A donor at the centre of a square quantum well in a magnetic field

An electron between hard walls at z = 0 and 2.5 has H = ½(p + A)² − 1/r, with r measured from z = 1.25 on the axis, and A = 2.5(−y, x), in effective atomic units. In the continuum, enclose E, the lowest level with L_z = −1 that is even about the midplane, measured from (2/25)π² + 2.5.

Bounds are rounded outwards (lower ones down, upper ones up), with the costs Δ rounded down, and θ and the lowest K up. Percentages come from the printed bounds, and the one after “at most” is rounded up.

With ρ the distance in the plane, 1/r ≤ 1/ρ, and dropping the diamagnetic term gives the two-dimensional level n = 3/2, E ≥ −2/9 − 5, the last term being B(L_z − 1)/2.

Subband n is sin(nπz/2.5). The next six subbands of even parity, 3, 5, 7, 9, 11 and 13, cost 8, 24, 48, 80, 120 and 168 times (2/25)π² more than the lowest, or at least Δ = 6.31, 18.9, 37.8, 63.1, 94.7 and 132. Hydrogen's ground state and the diamagnetic inequality give ⟨1/r⟩ ≤ √(2⟨K⟩) for the whole kinetic energy K. The ratio of that bound to K's excess over the threshold falls as K grows. So in the higher subbands it is greatest at their lowest K, about 9.61, where it's √19.22/6.31 ≤ θ = 0.7. So 0.3Δ is left after the attraction. Let V(ρ) be the elements of 1/r from the lowest subband, with V₁ the diagonal one. Keeping that subband alone, the planar well of depth V₁ bounds E from above. Completing a square with each higher subband's remaining cost gives the deeper well W = V₁ + ΣV²/(0.3Δ), which bounds it from below. The table shows three of the V. Its W sums five, unrounded, and charges the rest of the variance to the sixth Δ.
ρ | 1/ρ | V₁ | V to 3 | V to 5 | V to 7 | variance of 1/r | W | 3.11/ρ − 4.71 + 3.125ρ²
0.1 | 10.0 | 3.86 | −2.0 | 1.2 | −0.82 | 6.8 | 6.34 | 26.4
0.2 | 5.00 | 2.82 | −1.1 | 0.49 | −0.26 | 1.6 | 3.52 | 11.0
0.3 | 3.33 | 2.25 | −0.69 | 0.23 | −0.097 | 0.54 | 2.51 | 5.94
0.4 | 2.50 | 1.87 | −0.46 | 0.11 | −0.039 | 0.23 | 1.99 | 3.57
0.5 | 2.00 | 1.60 | −0.32 | 0.053 | −0.017 | 0.11 | 1.66 | 2.29
0.7 | 1.43 | 1.24 | −0.17 | 0.011 | −0.0050 | 0.029 | 1.26 | 1.26
1 | 1.00 | 0.923 | −0.078 | −0.0022 | −0.0021 | 0.0061 | 0.926 | 1.53
2 | 0.500 | 0.488 | −0.013 | −0.0017 | −6.0e-4 | 1.7e-4 | 0.488 | 9.35
The last column is proved to exceed W, so E ≥ −5 + 4.71 − 3.11²/(2·1.5²) ≥ −2.44. The mean squared separation along z is 6.25·(1/12 − 0.5/π²) ≈ 0.204, so far out V₁ ≈ 1/ρ − 0.102/ρ³.

Fine staircases put V₁'s level between −1.2038 and −1.2031, so E ≤ −1.2031. All the V² add up to the variance of 1/r in the lowest subband, so W's sum can stop after a few terms, with the remainder charged to the next Δ:
terms | next Δ | lower | gap/binding | seconds
0 | 6.31 | −1.2526 | 4.1% | 0.5
1 | 18.9 | −1.2477 | 3.7% | 0.6
2 | 37.8 | −1.2473 | 3.7% | 0.5
3 | 63.1 | −1.2473 | 3.7% | 0.6
5 | 132 | −1.2472 | 3.7% | 0.6
So one subband misses at most 3.7% of the binding energy, which is taken at the upper bound. The staircases' own error is 1.6% of the last gap.

The one-subband state has ⟨ρ⟩ ≈ 0.800 and ⟨V₁⟩ ≈ 1.23, and ⟨V²⟩/Δ is 0.077/6.31 ≈ 0.012 for 3, 0.0084/18.9 ≈ 4.4e-4 for 5, 0.0025/37.8 ≈ 6.6e-5 for 7, 8.8e-4/63.1 ≈ 1.4e-5 for 9 and 4.1e-4/94.7 ≈ 4.3e-6 for 11 (uncertified).

Moving the donor (at the centre only odd n couple):
its z | θ | lower | upper | gap/binding
1.25 | 0.7 | −1.2472 | −1.2031 | 3.7%
0.9375 | over 0.75 | not tried | – | –
0.625 | over 0.75 | not tried | – | –
0.3125 | over 0.75 | not tried | – | –
0 | over 0.75 | not tried | – | –
−0.625 | over 0.75 | not tried | – | –